13 strictly correlated dipoles in a power-law dot

In the continuous plane, 13 dipoles have a density ρ ∝ (1 + r²/4)⁻⁵. Pairs at distance d repel with w = 1/d³. V is the least mean repulsion of any plan, a joint distribution of the 13 positions with density ρ.

Bounds on V are rounded outwards (lower ones down, upper ones up), and percentages come from the printed numbers unless stated otherwise.

A first bound uses only ∫r²ρ = 13·(4/3) = 52/3. As Σ_{i<j} d² = 13Σ|r_i|² − |Σr_i|², the mean d² of the 78 pairs is at most (1/6)·(52/3) ≈ 2.89, and since w is falling and convex in d², V is at least 78 times w at that d²: V ≥ 15.8.

Upper bounds. The mean number N(r) within r is 1, 2, … at r = 0.284, 0.413, 0.521, 0.621, 0.718, 0.818, 0.924, 1.04, 1.17, 1.33, 1.54, 1.90. Cut ρ into 2600 thin annuli of equal weight, deal them into 200 equally likely configurations, optimize each one's angles and rotate it at random. Placing dipoles at N(r) = t, 1 + t, 2 + t, … for 0 < t < 1 gives V ≤ 93.15, the zigzag t, 2 − t, 2 + t, 4 − t, 4 + t, … gives 90.91, and annealing the deal gives 89.99 (9 s).

Lower bounds. Suppose w ≥ g = u(r) + u(r′) + Σ_{l≤L} K_l(r, r′) cos lθ at all radii and mutual angles θ, where each kernel K_l is positive semidefinite. Summed over all pairs and self-pairs, its term is a sum of squared multipole moments, which average at least those of ρ (zero for l > 0). So V ≥ 12∫ρu + ½∬ρρK₀ − ½Σ∫ρK_l(r, r). A semidefinite program finds g in 20 radial splines, and interval arithmetic checks it everywhere, lowering it slightly where needed. Gaps to the best plan are relative to its repulsion:
L | unknowns | V ≥ | gap | time | g at r = r′ = 0.87
0 | 210 | 33.35 | 63% | 5 s | 0.190
1 | 420 | 61.67 | 31% | 9 s | 0.520 + 0.561 cos θ
2 | 630 | 77.60 | 14% | 15 s | 0.972 + 1.338 cos θ + 0.556 cos 2θ
3 | 840 | 85.60 | 4.9% | 14 s | 1.463 + 2.164 cos θ + 1.186 cos 2θ + 0.433 cos 3θ
4 | 1050 | 88.40 | 1.8% | 16 s | 1.888 + 2.877 cos θ + 1.736 cos 2θ + 0.833 cos 3θ + 0.276 cos 4θ
6 | 1470 | 89.15 | 0.93% | 37 s | 2.143 + 3.287 cos θ + 2.075 cos 2θ + 1.092 cos 3θ + 0.457 cos 4θ + 0.124 cos 5θ + 0.004 cos 6θ
8 | 1890 | 89.18 | 0.90% | 59 s | 2.140 + 3.281 cos θ + 2.072 cos 2θ + 1.092 cos 3θ + 0.455 cos 4θ + 0.125 cos 5θ + 0.006 cos 6θ + 0.002 cos 7θ + 0.003 cos 8θ
12 | 2730 | 89.22 | 0.86% | 110 s | 2.134 + 3.256 cos θ + 2.034 cos 2θ + 1.074 cos 3θ + 0.444 cos 4θ + 0.128 cos 5θ + 0.009 cos 6θ + 0.003 cos 7θ + 0.012 cos 8θ + 0.019 cos 9θ + 0.010 cos 10θ + 0.004 cos 11θ
Terms of g under 0.0005 in size are left out.

So 89.22 ≤ V ≤ 89.99. What follows is uncertified. In the best plan, multipole fluctuations account for 3% of the unrounded gap (l = 0), 11% (l = 1), 7% (l = 2), 3% (l = 3), 3% (l = 9) and 5% (l = 10). The rest is any other l, w − g on the plan's pairs, and discretization.

The bound's derivative approximates the Kantorovich potential v = δV/δρ; a trap −v would balance the repulsion. The last three columns are averages over the best plan, for a dipole at r and for the count within r:
r | N(r) | ρ | v − v(2.7) | outward force | distance to nearest neighbour | count's variance
0.12 | 0.19 | 4.1 | 48.2 | 17 | 0.54 | 0.2
0.22 | 0.61 | 3.9 | 45.5 | 32 | 0.53 | 0.2
0.4 | 1.89 | 3.4 | 37.8 | 48 | 0.54 | 0.5
0.54 | 3.19 | 2.9 | 30.7 | 50 | 0.55 | 0.2
0.67 | 4.50 | 2.4 | 24.3 | 47 | 0.57 | 0.6
0.8 | 5.82 | 2.0 | 18.7 | 40 | 0.61 | 0.1
0.94 | 7.15 | 1.5 | 13.8 | 31 | 0.67 | 0.5
1.1 | 8.48 | 1.1 | 9.62 | 22 | 0.74 | 0.6
1.3 | 9.83 | 0.71 | 6.08 | 14 | 0.83 | 0.3
1.6 | 11.20 | 0.35 | 3.06 | 7.3 | 1.0 | 0.3
2.2 | 12.46 | 0.078 | 0.681 | 2.1 | 1.4 | 0.3
2.7 | 12.80 | 0.023 | 0 | 0.88 | 1.9 | 0.2

How closely the rounded series for g follow w at r = r′ = 0.87 (rounded and not yet lowered, they can slightly exceed it):
θ | w | L = 1 | L = 2 | L = 4 | L = 12
15° | 85.361 | 1.062 | 2.746 | 6.897 | 8.022
30° | 10.949 | 1.006 | 2.409 | 5.110 | 5.629
45° | 3.387 | 0.917 | 1.918 | 3.057 | 3.167
60° | 1.519 | 0.801 | 1.363 | 1.488 | 1.496
75° | 0.841 | 0.665 | 0.837 | 0.678 | 0.814
90° | 0.537 | 0.520 | 0.416 | 0.428 | 0.537
105° | 0.380 | 0.375 | 0.144 | 0.367 | 0.381
120° | 0.292 | 0.240 | 0.025 | 0.277 | 0.291
150° | 0.211 | 0.034 | 0.091 | 0.126 | 0.209
180° | 0.190 | −0.041 | 0.190 | 0.190 | 0.159

Each program's dual is a relaxed pair distribution. In any plan 13 + 2⟨Σ_{i<j} cos lθ⟩ is a mean square, but these distributions need to keep it nonnegative only for l ≤ L:
l | L = 1 | L = 2 | L = 4 | L = 12 | plan
1 | 0.1 | 0.2 | 0.7 | 0.4 | 0.3
2 | −133 | 0.8 | 1.2 | 1.6 | 1.6
3 | 44 | −116 | 0.5 | 0.6 | 1.2
4 | 145 | 60 | 9 | 10 | 8
5 | −36 | 19 | −55 | 2.9 | 4
6 | −94 | 108 | 73 | 7 | 7